Limits on short-range order in an alloy on the hyperkagome lattice

The infinite hyperkagome lattice has sites (1,−1,−1), (2,0,−1), (−1,1,−1), (1,0,0), (0,1,0), (−1,2,0), (−1,−1,1), (0,0,1), (2,2,1), (0,−1,2), (2,1,2), (1,2,2), repeated with periods (4,0,0), (0,4,0) and (0,0,4), with metric R² = x² + y² + z². A fraction θ of the sites hold solute atoms (n = 1), and the rest host atoms (n = 0). Each symmetry class of pairs has a mean P = ⟨nᵢnⱼ⟩ and a Warren–Cowley parameter α = (P − θ²)/(θ − θ²).

class | R² | example | pairs per site
1 | 2 | (1,0,0) to (0,1,0) | 2
2′ | 6 | (1,0,0) to (−1,−1,1) | 1
2″ | 6 | (0,1,0) to (2,2,1) | 1

Bound α₂″ from both sides, over all arrangements with (θ, α₁, α₂′) = (2/5, 0.35, 0), (1/4, 0.8, 0.7), (1/6, −0.2, 0.6), (1/5, 0.8, 0.6) or (1/3, −0.5, −0.4).

An inequality that holds in every state of a small cluster can be averaged over all the cluster's symmetry images. That makes it a linear constraint on the moments (θ, P₁, P₂′, P₂″) in any configuration, periodic or not. Below, a, b, c, … are the values on a cluster's sites, in order, and brackets give the classes of their pairs. Coexisting domains of periodic structures attain any weighted mean of their moments.

For (2/5, 0.35, 0), P = (4 + 6α)/25.
On the equilateral triangle a (1,0,0), b (0,1,0), c (0,0,1) [all pairs in class 1], the integer N = a+b+c has ⟨N⟩ = 3θ and ⟨N²⟩ = 3θ + 6P₁, so (N−1)(N−2) ≥ 0 gives L₁ = 1 − 3θ + 3P₁ ≥ 0.
P₁ = (3θ + L₁ − 1)/3 ≥ 1/15, so α₁ ≥ −7/18. Let I be solute atoms only where 2x + y ≡ 2, 3 mod 4 (12-site cell, space group P4₁2₁2), with moments (1/3, 0, 0, 0). Let II be host atoms only where x + 2y ≡ 0, 3 mod 4 (12-site cell, space group P4₁2₁2), with moments (2/3, 1/3, 1/3, 1/3). The mixture (4/5) I + (1/5) II attains it.
On (1,0,0), (0,1,0) [in class 1], L₂ = ⟨a(1−b)⟩ = θ − P₁ ≥ 0.
P₁ = θ − L₂ ≤ 2/5, so α₁ ≤ 1. Let III be the pure host, with moments (0, 0, 0, 0). Let IV be the pure solute, with moments (1, 1, 1, 1). The mixture (3/5) III + (2/5) IV attains it.

Now fix α₁ = 0.35, so that P₁ = 61/250.
On the triangle a (1,−1,−1), b (1,0,0), c (0,1,0) [ab, bc in class 1; ac in 2′], (a−b+c)(a−b+c−1) ≥ 0 gives L₃ = θ − 2P₁ + P₂′ ≥ 0.
P₂′ = 2P₁ + L₃ − θ ≥ 11/125, so α₂′ ≥ −3/10. Let V be solute atoms only at (1,2,−2), (0,3,−2), (1,0,0), (0,1,0), (3,2,0), (0,0,1), (2,1,2), (2,0,3), (3,1,3), (1,3,3), (2,2,5), (3,3,5), with periods (4,0,0), (0,4,0), (0,0,8) (24-site cell, space group P2₁), with moments (1/2, 1/4, 0, 1/6). The mixture (36/125) III + (78/125) V + (11/125) IV attains it.
On (1,0,0), (−1,−1,1) [in class 2′], L₄ = ⟨b(1−a)⟩ = θ − P₂′ ≥ 0.
P₂′ = θ − L₄ ≤ 2/5, so α₂′ ≤ 1. Let VI be solute atoms only at (0,−1,−2), (2,0,−1), (−1,1,−1), (1,3,−1), (5,0,0), (3,2,0), (1,4,0), (0,5,0), (3,−1,1), (0,0,1), (−1,3,1), (3,3,1), (1,−2,2), (−2,1,2), (2,1,2), (2,5,2), (1,0,4), (2,2,5), with periods (4,4,4), (4,−4,4), (−4,4,4) (48-site cell, space group R32), with moments (3/8, 1/16, 3/8, 1/8). The mixture (36/125) III + (312/625) VI + (133/625) IV attains it.

Now fix α₂′ = 0, so that P₁ = 61/250 and P₂′ = 4/25.
On (1,0,0), (3,−1,1), (2,1,2) [all pairs in class 2″], (a+b+c−1)(a+b+c−2) ≥ 0 gives L₅ = 1 − 3θ + 3P₂″ ≥ 0.
P₂″ = (3θ + L₅ − 1)/3 ≥ 1/15, so α₂″ ≥ −7/18. Let VII be solute atoms only at (2,1,−2), (3,−2,0), (2,−2,1), (3,−1,1), (0,0,1), (1,−2,2), (0,−1,2), (1,−1,3), with periods (4,0,0), (0,4,4), (0,4,−4) (24-site cell, space group P4₁), with moments (1/3, 1/4, 1/6, 0). Let VIII be solute atoms only at (2,0,−1), (3,1,−1), (3,2,0), (2,−2,1), (0,0,1), (3,3,1), (1,−2,2), (2,1,2), (0,3,2), (1,−1,3), (1,0,4), (0,1,4), with periods (4,0,0), (0,4,4), (0,4,−4) (24-site cell, space group P222₁), with moments (1/2, 1/6, 1/2, 1/6). Let IX be solute atoms only at (2,1,−6), (1,2,−6), (0,3,−6), (1,3,−5), (2,1,−2), (2,0,−1), (3,1,−1), (1,0,0), (0,1,0), (3,2,0), (1,8,0), (0,9,0), (3,10,0), (2,−2,1), (3,−1,1), (0,0,1), (2,2,1), (3,3,1), (2,10,1), (3,11,1), (1,−2,2), (0,−1,2), (1,2,2), (0,3,2), (1,−1,3), (1,3,3), (2,1,6), (2,1,10), (2,0,11), (3,1,11), with periods (4,0,0), (0,4,4), (0,−8,12) (60-site cell, space group P1), with moments (1/2, 5/12, 1/3, 1/6). The mixture (3/5) VII + (27/250) VIII + (137/500) V + (9/500) IX attains it.
On (0,1,0), (2,2,1) [in class 2″], L₆ = ⟨b(1−a)⟩ = θ − P₂″ ≥ 0.
P₂″ = θ − L₆ ≤ 2/5, so α₂″ ≤ 1. Let X be solute atoms only at (0,1,−4), (2,2,−3), (0,3,−2), (2,0,−1), (3,2,0), (0,0,1), (1,2,2), (3,1,3), (1,0,4), (3,3,5), (2,1,6), (1,3,7), with periods (4,0,0), (0,4,0), (0,0,12) (36-site cell, space group P4₃2₁2), with moments (1/3, 0, 2/9, 1/3). Let XI be solute atoms only at (2,0,−1), (−1,2,0), (0,0,1), (−2,2,1), (3,3,1), (0,−1,2), (−2,1,2), (1,2,2), (−1,1,3), (1,3,3), (1,0,4), (0,1,4), with periods (4,4,0), (4,0,4), (0,4,4) (24-site cell, space group R3), with moments (1/2, 1/4, 0, 1/2). The mixture (36/125) III + (81/625) X + (282/625) XI + (82/625) IV attains it. These bounds on α₂″ span 83% of a lone pair's range, −2/3 to 1.

For (1/4, 0.8, 0.7), P = (1 + 3α)/16, so P₁ = 17/80 and P₂′ = 31/160.
On a (2,0,−1), b (1,0,0), c (0,1,0), d (2,2,1), e (3,2,0) [ab, bc, de in 1; ea in 2′; cd in 2″], one of a = b, b = c, c ≠ d, d = e, e = a must fail. Their failure rates obey 3(2θ − 2P₁) + (1 − 2θ + 2P₂″) + (2θ − 2P₂′) ≥ 1, or L₇ = 3θ − 3P₁ − P₂′ + P₂″ ≥ 0.
P₂″ = 3P₁ + P₂′ + L₇ − 3θ ≥ 13/160, so α₂″ ≥ 1/10. Let XII be solute atoms only at (2,1,−6), (1,2,−6), (0,3,−6), (2,0,−5), (3,1,−5), (2,1,−2), (−1,−2,0), (1,0,0), (5,0,0), (0,1,0), (−1,2,0), (7,2,0), (2,−2,1), (−1,−1,1), (3,−1,1), (0,0,1), (−2,2,1), (6,2,1), (7,3,1), (2,−3,2), (1,−2,2), (0,−1,2), (2,−4,3), (3,−3,3), (1,−1,3), (2,0,3), (3,1,3), (1,−4,4), (0,5,4), (0,−4,5), (0,4,5), (1,2,6), (0,3,6), (1,3,7), with periods (4,0,4), (−4,4,8), (0,12,0) (108-site cell, space group C2), with moments (17/54, 25/108, 13/54, 1/27). Let XIII be solute atoms only at (2,0,−1), (3,1,−1), (1,0,0), (0,1,0), (−1,2,0), (3,2,0), (0,5,0), (−1,−1,1), (0,0,1), (−2,2,1), (2,2,1), (−1,3,1), (3,3,1), (0,4,1), (1,−2,2), (0,−1,2), (2,1,2), (1,2,2), (0,3,2), (1,−1,3), (2,0,3), (3,1,3), (1,3,3), with periods (4,0,4), (0,4,4), (4,4,−8) (48-site cell, space group C2), with moments (23/48, 5/12, 17/48, 3/16). The mixture (703/1600) III + (81/400) XII + (33/100) XIII + (9/320) IV only reaches 14/75.
P₂″ = θ − L₆ ≤ 1/4, so α₂″ ≤ 1. The mixture (27/40) III + (27/800) X + (21/200) XI + (149/800) IV attains it. These bounds on α₂″ span 68% of a lone pair's range, −1/3 to 1. They rule out α₂″ = 0.

For (1/6, −0.2, 0.6), P = (1 + 5α)/36, so P₁ = 0 and P₂′ = 1/9.
Trivially P₂″ ≥ 0, so α₂″ ≥ −1/5. Let XIV be solute atoms only at (1,−2,−2), (4,−1,−2), (4,3,−2), (−2,5,−2), (−2,0,−1), (3,1,−1), (1,3,−1), (3,5,−1), (−1,2,0), (5,4,0), (0,5,0), (−2,−2,1), (0,0,1), (4,0,1), (3,3,1), (1,−2,2), (2,1,2), (0,3,2), (5,−1,3), (2,4,3), (3,−2,4), (1,0,4), (4,1,4), (0,5,4), (−1,−1,5), (2,2,5), with periods (8,0,0), (0,8,0), (0,0,8) (96-site cell, space group C2), with moments (13/48, 0, 7/32, 0). The mixture (17/42) III + (32/63) XIV + (11/126) I attains it.
P₂″ = θ − L₆ ≤ 1/6, so α₂″ ≤ 1. The mixture (1/2) III + (1/2) X attains it. These bounds on α₂″ span 100% of a lone pair's range, −1/5 to 1.

For (1/5, 0.8, 0.6), P = (1 + 4α)/25, so P₁ = 21/125 and P₂′ = 17/125.
On a (2,1,−2), b (2,0,−1), c (1,3,−1), d (1,0,0), e (0,1,0), f (3,2,0), g (2,2,1), add these lines, whose means follow the arrows:
  2d + a + b + f → 5θ
  −(ab + fg) − 2(bd + de) → −6P₁
  −bf → −P₂′
  ce + cg + eg → 3P₂″
  be − ac → 0, in a further class 2, with R² = 6
Over 2⁷ states the least sum is 0, so L₈ = 5θ − 6P₁ − P₂′ + 3P₂″ ≥ 0.
P₂″ = (6P₁ + P₂′ + L₈ − 5θ)/3 ≥ 6/125, so α₂″ ≥ 1/20. The mixture (739/1375) III + (204/1375) VII + (432/1375) XIII only reaches 13/110.
P₂″ = θ − L₆ ≤ 1/5, so α₂″ ≤ 1. The mixture (92/125) III + (16/125) XI + (17/125) IV attains it. These bounds on α₂″ span 76% of a lone pair's range, −1/4 to 1. They rule out α₂″ = 0.

For (1/3, −0.5, −0.4), P = (1 + 2α)/9, so P₁ = 0 and P₂′ = 1/45.
Trivially P₂″ ≥ 0, so α₂″ ≥ −1/2. Let XV be solute atoms only at (2,1,−2), (0,3,−2), (−1,−2,0), (0,5,0), (0,0,1), (2,2,1), (−1,3,1), (1,−2,2), (−2,0,3), (3,1,3), (1,3,3), (1,0,4), with periods (4,0,4), (0,4,4), (4,4,−4) (36-site cell, space group P3₂21), with moments (1/3, 0, 1/6, 0). The mixture (13/15) I + (2/15) XV attains it.
On a (−1,1,−1), b (−3,0,0), c (1,0,0), d (0,1,0), e (−1,2,0), f (−1,−1,1), g (0,0,1), add:
  2b − 2a − 3(c + d + g) → −9θ
  3(ad + cd + cg + dg) + ae + de + fg → 15P₁
  2ag + cf → 3P₂′
  −2bf → −2P₂″
  2ac − 2ab → 0, in class 2
  af − be → 0, in a further class 3, with R² = 8
Over 2⁷ states the least sum is −3, so L₉ = 3 − 9θ + 15P₁ + 3P₂′ − 2P₂″ ≥ 0.
P₂″ = (3 − 9θ + 15P₁ + 3P₂′ − L₉)/2 ≤ 1/30, so α₂″ ≤ −7/20. The mixture (9/10) I + (1/10) X attains it. These bounds on α₂″ span 10% of a lone pair's range, −1/2 to 1. They rule out α₂″ = 0.

The searches whose results were kept took 0.8 s.